Free energy of the spin-½ Kitaev model on the honeycomb lattice at T = 3

The infinite honeycomb lattice has sites A and B in each cell (x,y). With a bare letter meaning cell 0, the bonds of type 1 are the translates of A–B; those of type 2 are the translates of A–B(−1,0); those of type 3 are the translates of A–B(0,−1). Each site has Pauli matrices X, Y, Z, and H is the sum of XᵢXⱼ over bonds of type 1, YᵢYⱼ over bonds of type 2 and ZᵢZⱼ over bonds of type 3. Bound f = −T ln tr e^(−H/T) per site.

Bounds are rounded outwards (lower ones down, upper ones up). Gaps and their scale Δ come from the printed numbers, and Δ is rounded up.

Cover the lattice with copies of a tile of N sites. The product of their Gibbs states gives Nf ≤ −T ln tr e^(−H_tile/T) + ⟨cut bonds⟩ (Gibbs–Bogoliubov). For a lower bound, put bonds related by H's symmetries in one class, and divide each coupling in the tile by the share of its class that the tiles keep. H is then the mean of that tiling's symmetric images, and as f is concave in H, Nf is at least the scaled tile's free energy.

The tile 1 = A, 2 = B has these levels.
even number of ↓: on ↑↑, ↓↓, [0, 1; 1, 0] gives −1, 1
odd number of ↓: on ↑↓, ↓↑, [0, 1; 1, 0] gives −1, 1
The trace is 2e^(1/3) + 2e^(−1/3) ≈ 4.2243, and the cut bonds average zero, so f ≤ −2.1612. Scaling 1–2 by 3 makes the trace 2e^(1) + 2e^(−1) ≈ 6.1723, so f ≥ −2.7302.

The tile 1 = B(0,−1), 2 = A, 3 = B, 4 = A(0,1), repeated by (1,0) and (0,2), has these levels.
even number of ↓: −√5 (×4), √5 (×4)
odd number of ↓: −1 (×4), 1 (×4)
The trace is 4e^(0.74536) + 4e^(1/3) + 4e^(−1/3) + 4e^(−0.7454) ≈ 18.776, so f ≤ −2.1994. Scaling 1–2, 2–3, 3–4 by 2 makes the trace 4e^(1.49071) + 4e^(2/3) + 4e^(−2/3) + 4e^(−1.491) ≈ 28.506, so f ≥ −2.5126.

The tile 1 = B, 2 = A(1,0), 3 = B(1,0), 4 = A(0,1), 5 = B(0,1), 6 = A(1,1), repeated by (3,0) and (1,1), has these levels.
even number of ↓: −4 (×2), −2√3 (×4), −2 (×4), 0 (×12), 2 (×4), 2√3 (×4), 4 (×2)
odd number of ↓: −4 (×2), −2√3 (×4), −2 (×4), 0 (×12), 2 (×4), 2√3 (×4), 4 (×2)
The trace is 4e^(4/3) + 8e^(1.1547) + 8e^(2/3) + 24 + 8e^(−2/3) + 8e^(−1.155) + 4e^(−4/3) ≈ 87.82, so f ≤ −2.2376. Scaling 1–2, 2–3, 1–4, 4–5, 3–6, 5–6 by 3/2 makes the trace 4e^(2) + 8e^(1.732) + 8e^(1) + 24 + 8e^(−1) + 8e^(−1.73) + 4e^(−2) ≈ 125.42, so f ≥ −2.4159.

These are the bounds from the most compact tiles found, with times that leave out that search.
N | bonds kept | f ≥ | f ≤ | time
2 | 1 of 3 | −2.7302 | −2.1612 | <0.01 s
4 | 3 of 6 | −2.5126 | −2.1994 | 0.01 s
6 | 6 of 9 | −2.4159 | −2.2376 | 0.01 s
10 | 11 of 15 | −2.3862 | −2.2520 | 0.2 s

Now order the sites by y, then x, then letter. Give each a shield, a few earlier sites, and let h be its bonds to earlier sites. By strong subadditivity, f is at least the mean over sites of ⟨h⟩ − T[S(site and shield) − S(shield)]. Each term alone is at least −T ln λmax(R), where R is e^(−h/T) traced over the site.
A has the earlier neighbours B(−1,0), B(0,−1), and R = 2.226. Its shield then grows by B(1,−1), B(2,−1), B(3,−1).
B has the earlier neighbour A, and R = 2.112. Its shield then grows by B(1,−1), B(−1,0), B(2,−1), B(3,−1).
So −(3/2) ln(2.226 × 2.112) gives f ≥ −2.33. The Markov entropy decomposition instead minimizes that mean over density matrices that agree wherever their images under H's symmetries overlap, with shields grown to k sites. Its gap to the best tiling's f ≤ −2.2520 is given relative to Δ = 0.241, the most that the best lower bound lets f lie below −T ln 2.
k | unknown averages | f ≥ | gap/Δ | time
1 | 4 | −2.3221 | 29% | 0.05 s
2 | 6 | −2.3221 | 29% | 0.05 s
3 | 29 | −2.3195 | 28% | 0.07 s
4 | 184 | −2.3195 | 28% | 0.3 s
5 | 865 | −2.3195 | 28% | 4 s

These are some uncertified averages in the density matrices that attain those bounds.
average | k = 1 | k = 2 | k = 5
⟨XX⟩ on A, B | −0.314 | −0.314 | −0.308

For comparison, the high-temperature series −T ln 2 − (3/4)T⁻¹ + (5/8)T⁻³ is no bound. It is set beside the bounds on f here.
T | k = 4 ≥ | tiles ≤ | series
12 | −8.381 | −8.363 | −8.380
6 | −4.283 | −4.249 | −4.281
3 | −2.320 | −2.252 | −2.306
3/2 | −1.474 | −1.340 | −1.355
3/4 | −1.189 | −0.958 | −0.038